The ground-state spin of Cr₉Gd₂ as an 11-site fragment of the triangular lattice

Sites 1, 2, 4…8, 10, 11 are Cr³⁺ (s = 3/2); sites 3, 9 are Gd³⁺ (s = 7/2). H = Σ J Sᵢ·Sⱼ over 16 bonds (model values, cm⁻¹):
J = 20 on 1–2, 4–5, 7–8, 10–11
J = 12 on 4–6, 5–6, 6–7, 6–8
J = 2 on 1–3, 2–3, 9–10, 9–11
J = 1 on 3–4, 3–5, 7–9, 8–9
Without diagonalizing, which total spin from 1/2 to 41/2 has the least energy E(S)? M is the total Sᶻ.

Bounds are rounded outwards (lower ones down, upper ones up). Differences and the percentage come from the printed bounds.

Lieb–Mattis fails on the loop 1–2–3–1, with its 3 antiferromagnetic bonds. A best collinear state turns 2, 4, 7, 10 down and frustrates 1–3, 3–5, 5–6, 6–8, 8–9, 9–11, for an energy −351 + 2×85.5 = −180 and |M| = 17/2. Others tie with it at |M| = 3/2 and 11/2.

S(A) sums the spins on the sites A, and a ⊗ b → c gives the sizes of two spins and of their sum. In a coupled state Sᵢ acts as gᵢS(A) (projection theorem), with g = 1 at first. Joining A to B adds the energy K times the product S(A)·S(B), where K = Σ J gᵢgⱼ over the bonds between them:
  Align S(3,9) to 7: g = 1/2.
  S₁₀ with S₁₁, 3/2 ⊗ 3/2 → 0: product (0 − 3.75 − 3.75)/2 = −3.75, K = 20, energy −75.
  S₄ with S₅, 3/2 ⊗ 3/2 → 1: product (2 − 3.75 − 3.75)/2 = −2.75, K = 20, energy −55; g scales by 1/2 and 1/2.
  S₁ with S₂, 3/2 ⊗ 3/2 → 0: product (0 − 3.75 − 3.75)/2 = −3.75, K = 20, energy −75.
  S₇ with S₈, 3/2 ⊗ 3/2 → 1: product (2 − 3.75 − 3.75)/2 = −2.75, K = 20, energy −55; g scales by 1/2 and 1/2.
  S(4,5) with S(7,8), 1 ⊗ 1 → 2: product (6 − 2 − 2)/2 = 1, K = 0, energy 0; g scales by 1/2 and 1/2.
  S(4,5,7,8) with S₆, 2 ⊗ 3/2 → 1/2: product (0.75 − 6 − 3.75)/2 = −4.5, K = 4×12×(1/4) = 12, energy −54; g scales by (6 − 4.5)/0.75 = 2 and −1.
  S(3,9) with S(4…8), 7 ⊗ 1/2 → 13/2: product (48.75 − 56 − 0.75)/2 = −4, K = 4×1×(1/2)×(1/2) = 1, energy −4.
So min E ≤ −2×75 − 2×55 − 54 − 4 = −318, with S = 13/2 carried by S(3…9). A matrix-product state certifies E(13/2) ≤ −318.73. Any sector with a lower bound above that is out.

Split H − 23M into solvable pieces, whose minima add up to a lower bound. M′ is a piece's own M:
  18 S₁·S₂ − 14M′ is least at 3/2 ⊗ 3/2 → 0: 18×(−3.75) − 14×0 = −67.5; likewise S₁₀·S₁₁
  7 S₄·S₅ − 7M′ is least at 3/2 ⊗ 3/2 → 0: 7×(−3.75) − 7×0 = −26.25; likewise S₇·S₈
  S(1,2,3)² − 9M′ is least at spin 7/2: 15.75 − 9×(7/2) = −15.75; likewise S(9,10,11)²
  0.5 S(3,4,5)² − 4.5M′ is least at spin 7/2: 0.5×15.75 − 4.5×(7/2) = −7.875; likewise S(7,8,9)²
  6 S(4,5,6)² − 11.5M′ is least at spin 1/2: 6×0.75 − 11.5×(1/2) = −1.25; likewise S(6,7,8)²
Bonds in several pieces get their full J: 18 + 2 = 20 on 1–2; 12 + 7 + 1 = 20 on 4–5 (and bonds equivalent by symmetry). The pieces' fields total 14 + 9 = 23 on 1, 2, 10, 11; 9 + 4.5 = 13.5 on 3, 9; 11.5 + 7 + 4.5 = 23 on 4, 5, 7, 8; 2×11.5 = 23 on 6. The field missing on single spins costs at most 2×9.5×(7/2) = 66.5. Subtract the squares' s(s+1) terms, 204.75. The sum is −2×67.5 − 2×26.25 − 2×15.75 − 2×7.875 − 2×1.25 − 66.5 − 204.75 = −508.5, so at M = S, E(S) ≥ −508.5 + 23S. That reaches −318.73 at S ≈ 8.25, and excludes S ≥ 17/2.

A moment bound minimizes ⟨H⟩ requiring only ⟨O†O⟩ ≥ 0 for spin polynomials O of a given degree (at degree 3, scalars and vectors on connected sites), and that S² acts as S(S+1) in the moments used. Optimality adds two facts about a sector's lowest state: ⟨[H, Sᵢ·Sⱼ×Sₖ]⟩ = 0, and ⟨[O, [H, O]]⟩ ≥ 0 for O = Σ c Sᵢ·Sⱼ. Certified bounds on E(S) (costs are for S = 13/2), with a dash where one wasn't run:
S | multiplets | degree 1 (14 moments, <0.1 s) ≥ | degree 2 (231, 0.1 s) ≥ | + optimality (231, 0.4 s) ≥ | + degree 3 (612, 0.7 s) ≥ | trial ≤
1/2 | 56,748 | −332.84 | −318.56 | – | – | –
3/2 | 107,064 | −334.31 | −319.33 | −319.31 | −319.11 | −315.95
5/2 | 145,662 | −335.70 | −319.51 | −319.49 | −319.23 | −316.49
7/2 | 169,268 | −337.08 | −319.72 | −319.70 | −319.40 | −317.04
9/2 | 177,010 | −338.46 | −319.99 | −319.96 | −319.61 | −317.60
11/2 | 170,304 | −339.83 | −320.29 | −320.27 | −319.85 | −318.16
13/2 | 152,328 | −339.20 | −320.62 | −320.59 | −320.13 | −318.73
15/2 | 127,248 | −333.56 | −316.77 | −316.74 | −316.39 | −311.66
The spins not listed are already excluded.

Degree 1 removes none; degree 2 removes S = 1/2 and 15/2; optimality removes none; degree 3 removes none. E(13/2) is enclosed to 1.4 cm⁻¹ (0.44% of 318.73). The bounds don't decide among S = 3/2 to 13/2. The trial energy for S = 11/2 is 0.57 cm⁻¹ above that for 13/2, and E(11/2) is enclosed to 1.69.

Uncertified mean ⟨Sᶻᵢ⟩ at M = S = 13/2 in the last relaxation (trial state in brackets): 0.00 (0.00) on {1,2,10,11}, 3.28 (3.46) on {3,9}, −0.17 (−0.30) on {4,5,7,8}, 0.63 (0.76) on {6}. Over all sites they add up to M, apart from rounding.